Weighted cluster bounds for the Hubbard model on a two-dimensional net with triangles, 8-rings and three sites per cell at n = 5/6

Spin-½ electrons move on an infinite two-dimensional lattice with sites A, B and C in each cell. Each cell's bonds, with the far end's cell offset in brackets, are of four types:
  α: A–C
  β: B–C, C–B(0,1)
  γ: C–C(0,1)
  δ: A–A(1,1)
Coordination numbers are 3 for A, 2 for B, and 5 for C.

  H = −Σ_bonds t T_ij + Σ_sites U d_i,

with T_ij = Σ_σ (c†_iσ c_jσ + h.c.), n_i = n_i↑ + n_i↓ and d_i = n_i↑ n_i↓. Here t = 1 and U = 6. There are n = 5/6 electrons per site, or 5/2 per cell, and e is the ground-state energy per site. How well do clusters of 2 to 8 sites, and stars, bound e from below?

Bounds are rounded outwards (lower ones down, upper ones up), and levels are rounded down unless marked “about”. Unless stated otherwise, gaps and percentages come from the printed numbers.

Single bonds. Sharing each site's terms equally among its bonds writes H − μ Σ n_i, with μ = −0.8, as a sum of two-site operators h.
  α, 1 per cell (1 = A, 2 = C): h = −T_12 + 2 d_1 + 1.2 d_2 + (4/15) n_1 + 0.16 n_2. With N = 0 to 4 electrons the lowest levels are 0, −0.7881, −0.9549, 1.1420 and 304/75.
  β, 2 per cell (1 = B, 2 = C): h = −T_12 + 3 d_1 + 1.2 d_2 + 0.4 n_1 + 0.16 n_2. The levels are 0, 0.28 − 0.04√634 ≥ −0.7272, −0.7572, 1.5115 and 5.32.
  γ, 1 per cell (1 = C, 2 = C): h = −T_12 + 1.2(d_1 + d_2) + 0.16(n_1 + n_2). The levels are 0, −0.84, 0.92 − 0.2√109 ≥ −1.1681, 0.68 and 3.04.
  δ, 1 per cell (1 = A, 2 = A): h = −T_12 + 2(d_1 + d_2) + (4/15)(n_1 + n_2). The levels are 0, −11/15, 23/15 − √5 ≥ −0.7028, 1.8 and 76/15.
A cell has ⟨Σ n_i⟩ = 2.5, so e ≥ [−0.9549 + 2 × (−0.7572) − 1.1681 − 0.7334 − 0.8 × 2.5]/3 = −2.1236.

Stars. Give each site its own terms, with μ = 1.5, and half of each of its bonds. Its neighbours then enter through a single orbital 2, with hopping ½√(Σt²).
  A: Σt² = 3 × 1², so h = −√0.75 T_12 + 6 d_1 − 1.5 n_1, with lowest levels 0, −0.75 − 0.25√21 ≥ −1.8957, −2.4022, 0.75 − 0.25√93 ≥ −1.6610 and 3 for N = 0 to 4.
  B: Σt² = 2 × 1², so h = −√0.5 T_12 + 6 d_1 − 1.5 n_1, with lowest levels 0, −0.75 − 0.25√17 ≥ −1.7808, −2.1575, 0.75 − 0.25√89 ≥ −1.6085 and 3 for N = 0 to 4.
  C: Σt² = 5 × 1², so h = −√1.25 T_12 + 6 d_1 − 1.5 n_1, with lowest levels 0, −0.75 − 0.25√29 ≥ −2.0963, −2.8172, 0.75 − 0.25√101 ≥ −1.7625 and 3 for N = 0 to 4.
So e ≥ [−2.4022 − 2.1575 − 2.8172 + 1.5 × 2.5]/3 ≥ −1.2090.

Upper bounds come from trial states. Uncorrelated sites, filled at random so as to minimize just the on-site terms, have energy 0. A Hartree–Fock state in a doubled cell (local spins up to 0.41, a net spin of 0.08 per site, densities that differ by up to 0.21 on equivalent sites) gives e ≤ −0.7428. Separate strips holding 9/10 of the bonds, in matrix-product states of bond dimension 120, give e ≤ −0.8325. A gap is the distance from a lower bound to −0.8325, relative to the energy 0.8325 gained over the uncorrelated sites.

Anderson's clusters. Averaging a ground state over the lattice's symmetries keeps its energy and gives equivalent terms equal means. So if a cluster operator h has the same total coefficient, for each type of term, as one cell of H − μ Σ n_i, then 3e − 2.5μ = ⟨h⟩, which is at least the lowest level λ of h over all sectors of particle number and Sᶻ. Each bound has its own best μ, and a cluster's means refer to a mixture of the lowest states of h with the right density. Several clusters (I, II, …) may share h, and then their λ add. In equal sharing, each of them counts once for every symmetric copy that it has per cell. The table gives the lower bound on e when each total is shared equally, and when the shares are optimized. Sites are named by position, so B10 is site B of cell (1,0).
row | sites | shape | bonds | largest sector | equal weights | optimized | gap | seconds
(a) | C00 B01 C01; A00 C00 A11 | triangle; path | 2β 1γ; 1α 1δ | 9 | −1.6059 | −1.4648 | 76% | 0.1
(b) | A00 C00 B01 C01; A00 C00 A11 C11 | triangle, one dangling site; path | 1α 2β 1γ; 2α 1δ | 36 | −1.5888 | −1.3856 | 66% | 0.2
(c) | A00 C00 B01 C01; A00 A11 C11 A22 | triangle, one dangling site; star | 1α 2β 1γ; 1α 2δ | 36 | −1.3962 | −1.2655 | 52% | 0.2
(d) | A00 C00 B01 C01 A11 | triangle, two dangling sites | 1α 2β 1γ 1δ | 100 | −1.3934 | −1.3769 | 65% | 0.1
(e) | A00 C00 A01 B01 C01 A11 | triangle, three dangling sites | 2α 2β 1γ 1δ | 400 | −1.4269 | −1.3703 | 65% | 0.4
(f) | A00 C10 A11 B11 C11 A22 | triangle, three dangling sites | 1α 2β 1γ 2δ | 400 | −1.3142 | −1.2357 | 48% | 0.5
(g) | A00 C10 A11 B11 C11 B12 C12 | two triangles, two dangling sites | 1α 4β 2γ 1δ | 1225 | −1.3010 | −1.1514 | 38% | 2
(h) | A00 C00 B01 C01 A11 C11 B12 C12 | two triangles | 2α 4β 2γ 1δ | 4900 | −1.3415 | −1.3347 | 60% | 9
(i) | A00 C10 A11 B11 C11 B12 C12 A22 | two triangles, three dangling sites | 1α 4β 2γ 2δ | 4900 | −1.2194 | −1.0366 | 25% | 4
With equal weights (e) and (h) each lose to some smaller cluster. Optimized, (g) with 7 sites beats every equal-weight row.

Number the sites as listed, from 1. Row (a) has bonds β 12 23, γ 13 in I and α 12, δ 13 in II. Its optimized weights, at μ = 2.61, round to
  h on I = −2(T_12 + T_23)/2 − T_13 + 6 d_2 + 5.26(d_1 + d_3)/2 − 2.61 n_2 − 2.69(n_1 + n_3)/2.
  h on II = −T_12 − T_13 + 4.82 d_1 + 1.18 d_3 + 0.74 d_2 − 2.01 n_1 − 0.6 n_3 + 0.08 n_2.
With 0, 1, 2, … electrons the lowest levels are about 0.00, −3.90, −6.757, −6.758, −5.56, −3.28, 0.66 on I; 0.00, −2.81, −4.164, −4.161, −3.65, −1.84, 1.68 on II. The proved minima give e ≥ [−6.7581 − 4.1645 + 2.61 × 2.5]/3 ≥ −1.4659. A separate certificate, not shown, has less rounded coefficients, and its own minima over all particle numbers give −1.4648.

Row (c) has bonds α 12, β 23 34, γ 24 in I and α 23, δ 12 24 in II. Its optimized weights, at μ = 2.27, round to
  h on I = −0.63 T_12 − 1.31 T_23 − 0.69 T_34 − T_24 + 0.67 d_1 + 6 d_3 + 4.27 d_2 + 1.65 d_4 − 0.25 n_1 − 2.27 n_3 − 1.23 n_2 − 1.03 n_4.
  h on II = −0.37 T_23 − (T_12 + T_24)/2 + 0.84(d_1 + d_4)/2 + 4.49 d_2 + 0.08 d_3 − 0.17(n_1 + n_4)/2 − 1.85 n_2 − 0.01 n_3.
The levels are about 0.00, −3.70, −6.32, −6.706, −6.703, −6.35, −5.10, −1.75, 3.03 on I; 0.00, −2.16, −2.747, −2.767, −2.767, −2.67, −2.40, −1.53, 1.35 on II. The proved minima give e ≥ [−6.7056 − 2.7667 + 2.27 × 2.5]/3 ≥ −1.2658. A separate certificate with less rounded coefficients gives −1.2655.

Row (f) has bonds α 35, β 24 45, γ 25, δ 13 36. Its optimized weights, at μ = 2.34, round to
  h = −T_35 − 0.7 T_24 − 1.3 T_45 − T_25 − (T_13 + T_36)/2 + 0.71(d_1 + d_6)/2 + 5.29 d_3 + 6 d_4 + 1.7 d_2 + 4.3 d_5 − 0.27(n_1 + n_6)/2 − 2.07 n_3 − 2.34 n_4 − 1.07 n_2 − 1.27 n_5.
The levels are about 0.00, −3.91, −7.03, −8.88, −9.48, −9.558, −9.551, −9.38, −8.78, −7.75, −5.06, −1.00, 3.96. The proved minimum gives e ≥ [−9.5579 + 2.34 × 2.5]/3 ≥ −1.2360. A separate certificate with less rounded coefficients gives −1.2357.

Row (i) has bonds α 35, β 24 45 56 67, γ 25 57, δ 13 38. In its certificate, at μ = 1.25, h is the sum over rows of the coefficient times the average of the operators.
operators | equal share | mean at equal shares (uncertified) | optimized coefficient, rounded
T_ij on β bonds, total −2:
  T_24, T_67 | 1/2 | 1.26 | −0.11
  T_45, T_56 | 1/2 | 0.72 | −1.89
d_i on A, total 6:
  d_1, d_8 | 2/3 | 0.03 | 2
  d_3 | 1/3 | 0.12 | 4
d_i on C, total 6:
  d_2, d_7 | 2/3 | 0.06 | 0.02
  d_5 | 1/3 | 0.11 | 5.98
n_i on A, total −1.25:
  n_1, n_8 | 2/3 | 0.82 | −0.44
  n_3 | 1/3 | 0.88 | −0.81
n_i on C, total −1.25:
  n_2, n_7 | 2/3 | 0.85 | −0.07
  n_5 | 1/3 | 0.78 | −1.18
The terms that leave no choice add −T_35 − (T_25 + T_57)/2 − (T_13 + T_38)/2 + 6(d_4 + d_6)/2 − 1.25(n_4 + n_6)/2.
The levels are about 0.00, −2.78, −4.59, −5.41, −5.93, −6.18, −6.234, −6.238, −6.240, −6.238, −5.95, −5.25, −4.00, −1.91, 0.68, 4.70, 10.50. The proved minimum gives e ≥ [−6.2400 + 1.25 × 2.5]/3 ≥ −1.0384. A separate certificate with less rounded coefficients gives −1.0366. Equal weights let ⟨T_24⟩ exceed ⟨T_45⟩ by 0.54, and the optimum brings both to about 0.85.

Reweighting (i) gains 0.1828, or 47% of its gap at equal weights. By the unrounded bounds of separate runs, reweighting only T_ij gives 35% of that gain, only d_i gives 14% and only n_i gives 1%. Reweighting all but T_ij gives 30%, all but d_i gives 36% and all but n_i gives 75%.

The gap 0.2041 of (i) splits among the terms of H by the difference of their uncertified means:
term | coefficient per site | mean in the bound | in the best trial state | part of the gap
T_ij on α bonds | −1/3 | 0.6726 | 0.5527 | 0.040
T_ij on β bonds | −2/3 | 0.8476 | 0.7903 | 0.038
T_ij on γ bonds | −1/3 | 0.6786 | 0.6371 | 0.014
T_ij on δ bonds | −1/3 | 1.0321 | 0.5314 | 0.167
d_i on A | 2 | 0.0608 | 0.0441 | −0.033
d_i on B | 2 | 0.0334 | 0.0305 | −0.006
d_i on C | 2 | 0.0673 | 0.0594 | −0.016

Result: −1.0366 ≤ e ≤ −0.8325, a gap of 25%. The lower bound comes from the separate certificate for row (i). The best mean-field energy found, −0.7428, is too high by 0.0897 to 0.2938.